Rydberg blockade on a tetrahedron inside an eight-membered ring, at detuning Δ = 2

Among 12 atoms, the blockaded pairs are the path 5–6–…–12, 1–2, 1–3, 1–4, 1–5, 1–6, 1–12, 2–3, 2–4, 2–6, 2–7, 2–8, 3–4, 3–8, 3–9, 3–10, 4–10, 4–11, 4–12, 5–12. No such pair may be doubly excited. In units of half the Rabi frequency, H = −Σ σˣᵢ − Δk on the allowed configurations, where k counts excited atoms and Δ = 2. Bound the lowest energy E₀.

Bounds, including those on Hψ/ψ, ⟨k⟩ and the cliques' levels, are rounded outwards (lower ones down, upper ones up). Widths come from the printed bounds.

Keeping the blockade only inside the cliques {1,5,6}, {2,7,8}, {3,9,10}, {4,11,12} enlarges the space, which can only lower the energy. Each clique is then a superatom whose drive grows as √size, with lowest level −(2 + √(4 + 4×3))/2 = −3, so E₀ ≥ −4×3 = −12.

Off-diagonal elements are ≤ 0, so E₀ ≥ min Hψ/ψ for any ψ > 0 (Barta). The N(k) configurations with k excitations leave at most F(k) atoms free to be excited. Take ψ = 1ᵏ. Then Hψ/ψ (last column) is lowest for an excited set that leaves the most free:
k | N | such a set | its free atoms | F | −k − 2k − F ≥
0 | 1 | {} | {1…12} | 12 | −12
1 | 12 | {5} | {2,3,4,7…11} | 8 | −11
2 | 40 | {5,7} | {3,4,9,10,11} | 5 | −11
3 | 40 | {5,7,9} | {4,11} | 2 | −11
4 | 6 | {1,7,9,11} | {} | 0 | −12
So this ψ gives E₀ ≥ −12.00. From above, ψ = 1.3ᵏ weights the rows by N×1.69ᵏ ≈ 1, 20.3, 114, 193, 48.9. The unrounded weights give ⟨k⟩ ≥ 2.711, so E₀ ≤ −(2 + 2/1.3)⟨k⟩ ≤ −9.59.

Now let ψ be any function of k. Barta gives E₀ ≥ −11.27 if every ratio r(k) = ψ(k+1)/ψ(k) has F(k)r(k) ≤ 11.27 − 2k − k/r(k−1). Rounding each down:
  r(0) = 11.27/12 → 0.9391
  r(1) = (11.27 − 2 − 1/0.9391)/8 → 1.0256
  r(2) = (11.27 − 4 − 2/1.0256)/5 → 1.0639
  r(3) = (11.27 − 6 − 3/1.0639)/2 → 1.225
and finally 11.27 − 8 − 4/1.225 ≈ 0.0047 ≥ 0. This is a tridiagonal eigenproblem with squared off-diagonals (k+1)F(k) = 12, 16, 15, 8. Rayleigh's upper bound replaces F(k) by its mean (k+1)N(k+1)/N(k), giving 12, 2²×40/12 ≈ 13.3, 3²×40/40 ≈ 9.00, 4²×6/40 ≈ 2.40.

Or each excited atom brings its own factor:
atoms | neighbours | factor | true occupation ≈
5, 7, 9, 11 | 5: {1,6,12} | 1.22 | 0.67
6, 8, 10, 12 | 6: {1,2,5,7} | 1.03 | 0.01
1, 2, 3, 4 | 1: {2…6,12} | 0.71 | 0.11
Of the 99 configurations, none is worse than the first of these three:
  {6,8,10,12} excited, none free: −8 − 4/1.03 ≥ −11.884
  {4,5,7,9} excited, none free: −8 − 1/0.71 − 3/1.22 ≥ −11.868
  none excited, all free: −4×0.71 − 4×1.22 − 4×1.03 ≥ −11.840
So E₀ ≥ −11.884, against −12.00 with one factor.

Barta's and Rayleigh's bounds, each optimized separately, with parameters counted after symmetry and widths relative to the 2.4026 that driving provably gains below −8:
  ψ(k), from the two tridiagonal eigenvalues (4 parameters): [−11.2684, −9.7691], 62%
  a factor per excited atom (3 parameters): [−11.8649, −10.3720], 62%
  × a function of k (6 parameters): [−10.7876, −10.3766], 17%
  × a factor per free atom (9 parameters): [−10.5432, −10.4000], 6.0%
  × second-neighbour pair factors (12 parameters): [−10.5228, −10.4010], 5.1%
  eigenvector (all 99 configurations): [−10.4027, −10.4026]

Eigenvectors also give E₀ ≥ −9.6318 at Δ = 1.75 and −11.2077 at 2.25. By concavity in Δ, the ground state's ⟨k⟩ lies between 4(10.4026 − 9.6318) = 3.0832 and 4(11.2077 − 10.4026) = 3.2204. So a measurement finds one of the 6 maximum independent sets with probability ≥ ⟨k⟩ − 3 ≥ 0.0832 (numerically 0.40).